Onsager's bound for 17 ions in a round harmonic trap

17 classical point ions move in three dimensions: 15 of kind A (charge q = 1, stiffness s = 1) and 2 of kind B (charge q = 3, stiffness s = 8). A pair at distance r has the energy qq′/r, and the trap gives each particle qsρ²/2, where ρ is its distance from the centre. A charge 10 of the same sign is fixed at the centre. Enclose the lowest energy E₀.

Bounds are rounded outwards (lower ones down, upper ones up). Percentage gaps come from the printed bounds.

Onsager's idea is to smear each charge over a ball of radius a. By Newton's theorem that can only lower the repulsions, and it adds the self-energy 3q²/(5a). The result is a charged fluid, whose energy is convex in its density, so it can't lie below the fluid's equilibrium.

The fluid. A layer that encloses the charge y balances at ρ³ = y/s, and adds (3/2)(sy²)^(1/3) per unit charge, whose integral is 0.9(sy⁵)^(1/3). Stiffer kinds lie inside, with empty gaps between them.
kind | y | ρ | energy
B | 10 to 16 | 1.077 to 1.26 | 99.3
A | 16 to 31 | 2.52 to 3.141 | 183.9
The total is 283.2.

Smearing also raises a particle's trap energy by (3/10)qsa². The two costs are least at a³ = q/s, when the ball has the fluid's density, and then total 0.9q²/a. The table uses the unrounded a.
kind | a | cost each | cost in all
A | 1 | 0.9 | 13.5
B | 0.7211 | 11.23245 | 22.5
Subtracting 36.0 gives E₀ ≥ 247.2.

The best of 300 numerical descents gives 247.2 ≤ E₀ ≤ 260.5. Its particles lie at these ρ:
kind | fluid | crystal | 2a | median distance to the nearest particle of any kind
A | 2.52–3.14 | 15 at 2.72–2.79 | 2.00 | 2.24
B | 1.08–1.26 | 2 at 1.12 | 1.44 | 2.18

No two balls overlap in it, so the whole gap is the smeared crystal's energy above the fluid's. Relative to the correlation energy, 22.70, by which the crystal undercuts the 283.2 of the fluid, the gap is 59%. Other shapes, each at its best size, do no better:
smearing | lower bound | gap
hollow spheres | 245.4 | 67%
Gaussian clouds | 246.0 | 64%
balls of one radius, 0.806 | 246.3 | 63%

By the virial theorem the trap holds a third of E₀, so in any ground state its energy is between 82.4 and 86.9.